Ground-state positivity for an Ising model with transverse fields on some sites on a triangle

Each site has a spin ½ with Pauli matrices X, Y, Z, and a string is a product of these. Without a trial state, bound ⟨O⟩ from below in every ground state, for
  (a) H = −Z₁Z₂ − Z₁Z₃ − Z₂Z₃ − X₁ − 2X₃
    O = Z₁Z₂
  (b) H = −2Z₁Z₂ − 2Z₁Z₃ − 2Z₂Z₃ − X₂
    O = Z₁Z₂
  (c) H = −Z₁Z₂ − Z₁Z₃ − Z₂Z₃ − X₂
    O = X₂
  (d) H = −Z₁Z₂ − Z₁Z₃ − Z₂Z₃ − 3X₁ − 2X₂
    O = X₁

Lower bounds are rounded down. Percentages come from the rounded numbers as printed.

(a) No operator A can lower a ground state's energy E₀, so ⟨A†[H, A]⟩ = ⟨A†(H − E₀)A⟩ ≥ 0. Write Re for the Hermitian part. Squares have nonnegative means in any state. A commutator with H has mean 0 in any eigenstate. Take
  A₁ = 6Y₁ − 10iX₁Z₂ + Y₁Z₂Z₃ − 3iZ₁
    [H, A₁] = 14iX₁Z₂ − 14Y₁ + 14iX₁Z₃ − 20Y₁Z₂Z₃ − 2iZ₁Z₂Z₃ − 12iZ₁ + 4iY₁Z₂Y₃
    Re(A₁†[H, A₁]) = −208 + 238Z₁Z₂ + 298Z₁Z₃ − 268Z₂Z₃ − 36X₁Z₂Z₃ + 32X₁ + 4X₃
  A₂ = 9X₂ + 6iZ₁Y₂ + iY₂Z₃ − 2X₁X₂
    [H, A₂] = −18iZ₁Y₂ − 14X₂ − 14Z₁X₂Z₃ − 12Y₁Y₂ − 18iY₂Z₃ + 4iY₁X₂Z₃ + 4iX₁Y₂Z₃ − 4Y₂Y₃
    Re(A₂†[H, A₂]) = −252 + 236Z₁Z₂ − 244Z₁Z₃ + 268Z₂Z₃ − 96X₁Z₂Z₃ + 104X₁ + 4X₃
  A₃ = 3 − Z₁Z₃ − 4X₁ − 3iY₁Z₂
    A₃†A₃ = 35 − 6Z₁Z₃ − 24X₁ + 6X₁Z₂Z₃ − 24Z₁Z₂
  i[H, Y₁Z₂]/2 = −X₁ − X₁Z₂Z₃ + Z₁Z₂, whose mean is 0
Let W = Re(A₁†[H, A₁]) + Re(A₂†[H, A₂]) + 9A₃†A₃ − 78(i[H, Y₁Z₂]/2), and compare it with O term by term:
operator | coefficient in W | in 180·O
Z₁Z₂ | 238 + 236 + 9·(−24) − 78 = 180 | 180
Z₁Z₃ | 298 − 244 + 9·(−6) = 0 | 0
Z₂Z₃ | −268 + 268 = 0 | 0
X₁Z₂Z₃ | −36 − 96 + 9·6 − 78·(−1) = 0 | 0
X₁ | 32 + 104 + 9·(−24) − 78·(−1) = −2 | 0
X₃ | 4 + 4 = 8 | 0
1 | −208 − 252 + 9·35 = −145 | 0
So 180·O = W + 145 + 2X₁ − 8X₃. As ⟨W⟩ ≥ 0 and no string's mean exceeds 1 in size, ⟨O⟩ ≥ (145 − 2 − 8)/180 = 3/4 = 0.75.

Numerically (uncertified) the least mean is 0.833, of which the bound proves 90%.

(b) Take
  A₁ = 4X₁Z₃ + 4iY₁Z₂Z₃ + iY₁X₂
    [H, A₁] = −16iY₁Z₂Z₃ − 16X₁Z₃ − 16iY₁ − 16X₁Z₂ − 4X₁X₂Z₃ − 4Y₁Y₂Z₃
    Re(A₁†[H, A₁]) = −128 + 128Z₁Z₂ + 132Z₁Z₃ − 132Z₂Z₃ − 16X₂ + 16Z₁X₂Z₃
  A₂ = Z₁X₂ + iZ₁Y₂Z₃
    [H, A₂] = −4iY₂ − 4X₂Z₃ − 4iZ₁Y₂Z₃ − 4Z₁X₂ + 2Z₁Z₂Z₃
    Re(A₂†[H, A₂]) = −8 + 8Z₁Z₂ − 8Z₁Z₃ + 8Z₂Z₃ + 2X₂
  i[H, Z₁Y₂]/2 = −2X₂ − 2Z₁X₂Z₃ + Z₁Z₂, whose mean is 0
Let W = 2Re(A₁†[H, A₁]) + 33Re(A₂†[H, A₂]) + 16(i[H, Z₁Y₂]/2):
operator | in W | in 536·O
Z₁Z₂ | 2·128 + 33·8 + 16 = 536 | 536
Z₁Z₃ | 2·132 + 33·(−8) = 0 | 0
Z₂Z₃ | 2·(−132) + 33·8 = 0 | 0
X₂ | 2·(−16) + 33·2 + 16·(−2) = 2 | 0
Z₁X₂Z₃ | 2·16 + 16·(−2) = 0 | 0
1 | 2·(−128) + 33·(−8) = −520 | 0
So 536·O = W + 520 − 2X₂. Thus ⟨O⟩ ≥ (520 − 2)/536 = 259/268 ≥ 0.9664.

Numerically the least mean is 0.970, of which the bound proves over 99%.

(c) Take
  A₁ = 3Y₂ + 9iZ₂ + iX₂Z₃
    [H, A₁] = 6iZ₁X₂ + 2Z₁Y₂Z₃ + 6iX₂Z₃ − 16Y₂ − 6iZ₂
    Re(A₁†[H, A₁]) = −96 + 20Z₁Z₂ + 12Z₁Z₃ − 18Z₁X₂Z₃ + 2Z₂Z₃ + 162X₂
  i[H, Z₁Y₂]/2 = −X₂ − Z₁X₂Z₃ + Z₁Z₂, whose mean is 0
  i[H, Y₂Z₃]/2 = −Z₁X₂Z₃ − X₂ + Z₂Z₃, whose mean is 0
Let W = Re(A₁†[H, A₁]) − 20(i[H, Z₁Y₂]/2) + 2(i[H, Y₂Z₃]/2):
operator | in W | in 180·O
X₂ | 162 − 20·(−1) + 2·(−1) = 180 | 180
Z₁Z₂ | 20 − 20 = 0 | 0
Z₁Z₃ | 12 | 0
Z₁X₂Z₃ | −18 − 20·(−1) + 2·(−1) = 0 | 0
Z₂Z₃ | 2 + 2 = 4 | 0
1 | −96 | 0
So 180·O = W + 96 − 12Z₁Z₃ − 4Z₂Z₃. Thus ⟨O⟩ ≥ (96 − 12 − 4)/180 = 4/9 ≥ 0.4444.

Numerically the least mean is 0.447, of which the bound proves over 99%.

(d) Take
  A₁ = 8Y₁ + 10iZ₁ + iX₁Z₂ + iX₁Z₃
    [H, A₁] = 16iX₁Z₂ − 56Y₁ + 4Y₁Z₂Z₃ + 16iX₁Z₃ − 48iZ₁ − 4X₁Y₂
    Re(A₁†[H, A₁]) = −896 + 76Z₁Z₂ + 64Z₂Z₃ + 76Z₁Z₃ − 40X₁Z₂Z₃ + 944X₁ + 4X₂ − 40Y₁Y₂
  i[H, Y₁Z₂]/2 = −X₁ − X₁Z₂Z₃ + 3Z₁Z₂ − 2Y₁Y₂, whose mean is 0
  i[H, Y₁Z₃]/2 = −X₁Z₂Z₃ − X₁ + 3Z₁Z₃, whose mean is 0
Let W = Re(A₁†[H, A₁]) − 20(i[H, Y₁Z₂]/2) − 25(i[H, Y₁Z₃]/2):
operator | in W | in 989·O
X₁ | 944 − 20·(−1) − 25·(−1) = 989 | 989
Z₁Z₂ | 76 − 20·3 = 16 | 0
Z₂Z₃ | 64 | 0
Z₁Z₃ | 76 − 25·3 = 1 | 0
X₁Z₂Z₃ | −40 − 20·(−1) − 25·(−1) = 5 | 0
X₂ | 4 | 0
Y₁Y₂ | −40 − 20·(−2) = 0 | 0
1 | −896 | 0
So 989·O = W + 896 − 16Z₁Z₂ − 64Z₂Z₃ − Z₁Z₃ − 5X₁Z₂Z₃ − 4X₂. Thus ⟨O⟩ ≥ (896 − 16 − 64 − 1 − 5 − 4)/989 = 806/989 ≥ 0.8149.

Numerically the least mean is 0.884, of which the bound proves 92%.